Exactly solvable pieces for the spin-1 Heisenberg model on a bond-depleted triangular lattice, J = (1/2, 1, −1/2)

Spins 1 sit on an infinite triangular lattice with 4/9 of its bonds removed. Its 2D cell has three sites (A, B1, B2), and B1(1,0) is B1 shifted by (1,0) cells. Each cell's five bonds form three symmetry classes:
class 1, J₁ = 1/2: A–B1, A–B2 (making three-site paths)
class 2, J₂ = 1: A–B1(1,0), A–B2(0,−1) (making three-site paths)
class 3, J₃ = −1/2: B1–B2 (making dimers)
H = Σ J Sᵢ·Sⱼ counts each bond once, with ħ = 1. Bound the ground-state energy per site, e.

Decimal bounds are rounded outwards (lower ones down, upper ones up). Gaps and percentages come from the printed numbers.

Let cₖ be the mean of ⟨S·S⟩ over class k. The classes have 2/3, 2/3 and 1/3 bonds per site, so e = (1/3)c₁ + (2/3)c₂ − (1/6)c₃. An operator inequality on a small piece, averaged over its symmetry copies, constrains c₁, c₂ and c₃ in any state. Minimizing e under such constraints gives a lower bound. A piece's sites are numbered as listed, and a sum of spins shares its letter with its quantum number.

Single bonds allow −2 ≤ c₁, c₂, c₃ ≤ 1, so e ≥ −13/6, with the optimum c = (−2, −2, 1).

Stars.
(a) On the three-arm star {A, B1, B1(1,0), B2(0,−1)}, K = S₂+S₃+S₄ and T = S₁+K give S₁·K = (1/2)T(T+1) − (1/2)K(K+1) − 1, with minimum −4 at (K, T) = (3, 2) (next −3 at (2, 1), then −2 at (1, 0)). Its bonds 1–2 (class 1) and 1–3, 1–4 (class 2) give c₁ + 2c₂ ≥ −4, which the last optimum's −6 violates.
By c₃ ≤ 1 and (a), e = (1/6)(−c₃) + (1/3)(c₁ + 2c₂) ≥ −1/6 − 4/3 = −3/2, now at c = (−1, −3/2, 1).

Simplices gain nothing, as c = (−1, −3/2, 1) still satisfies the one inequality kept for these pieces: 2c₁ + c₃ ≥ −3, from equal weights on the triangle {A, B1, B2}.

Pieces with weighted inner bonds.
(b) On the 5-site piece {A, B1(1,0), B2(0,−1), B1, B2}, K = S₄+S₅, L = S₂+S₃+K and T = S₁+L give 2S₁·L + S₄·S₅ = T(T+1) − L(L+1) + (1/2)K(K+1) − 4, with minimum −9 at (K, L, T) = (1, 3, 2) and (2, 4, 3) (next −8 at (0, 2, 1)). Its bonds 1–4, 1–5 (class 1), 1–2, 1–3 (class 2) and 4–5 (class 3), counted with their weights, give 4c₁ + 4c₂ + c₃ ≥ −9, which the last optimum's −9 just meets.
They gain nothing, as c = (−1, −3/2, 1) still satisfies all 19 inequalities kept for these pieces. The others aren't listed here.

Trial states give upper bounds.
Put B1 and B2 down and A up in every cell. Then 2 of 2, 2 of 2 and 0 of 1 bonds are antiparallel, so c = (−1, −1, 1) and e ≤ −7/6 < −1.1666.
On each antiparallel bond, with i up and j down, now apply exp(−2iθ SˣᵢSʸⱼ), and write s = sin θ, u = cos θ. These gates commute, and a partner of spin S shortens a site's mean spin by u^(2S). Summing 2S over a site's partners gives m = 8 (A) and 4 (B1, B2). With g = uᵐ⁻¹, a gated bond's ⟨S·S⟩ is multiplied by gᵢgⱼ + s(gᵢ + gⱼ), and any other's by u^(2S) for each partner that its ends don't share:
  c₁ = −u¹⁰ − su³ − su⁷
  c₂ = −u¹⁰ − su³ − su⁷
  c₃ = u⁴
At s = 0.17, c ≈ (−1.1797, −1.1797, 0.9430) and e ≤ −1.3368.
Or isolate the two-arm star {A, B1(1,0), B2(0,−1)}, repeated in every cell. Rotation-averaged ground states make all other bonds vanish. On {A, B1(1,0), B2(0,−1)}, K = S₂+S₃ and T = S₁+K give S₁·K = (1/2)T(T+1) − (1/2)K(K+1) − 1, with minimum −3 at (K, T) = (2, 1). So e ≤ (−3)/3 = −1.

Each row keeps the pieces above it, except in the last column. Gaps run from the exact fractions above to the −1.3368 of the gated state, relative to its magnitude.
pieces added | inequalities kept for these pieces (the strongest for each left side) | e ≥ | gap | e ≥ from these and single bonds
single bonds | 6 | −2.1667 | 62% | −2.1667
stars | 8 | −1.5000 | 12% | −1.5000
simplices | 1 | −1.5000 | 12% | −2.1667
pieces with weighted inner bonds | 19 | −1.5000 | 12% | −1.6667
The last column also rests on:
  for pieces with weighted inner bonds, e = (1/3)c₂ + (1/4)(−c₃) + (1/12)(4c₁ + 4c₂ + c₃) ≥ −2/3 − 1/4 − 3/4 = −5/3
Of the inequalities kept in all rows together, 25 aren't printed above, as no bound in the table needs them.

So −1.5000 ≤ e ≤ −1.3368. The gated state leaves slack 0.0570 in c₃ ≤ 1 and 0.4609 in (a). Multiplied by 1/6 and 1/3, that is 6% and 94% of the gap of 0.1632. With e ≤ −1.3368, single bonds and the lettered inequalities force −1.490 ≤ c₁ ≤ 0.490; c₂ ≤ −1.010; c₃ ≥ 0.020. Separable pairs have c₂ ≥ −1, so there are entangled bonds in class 2.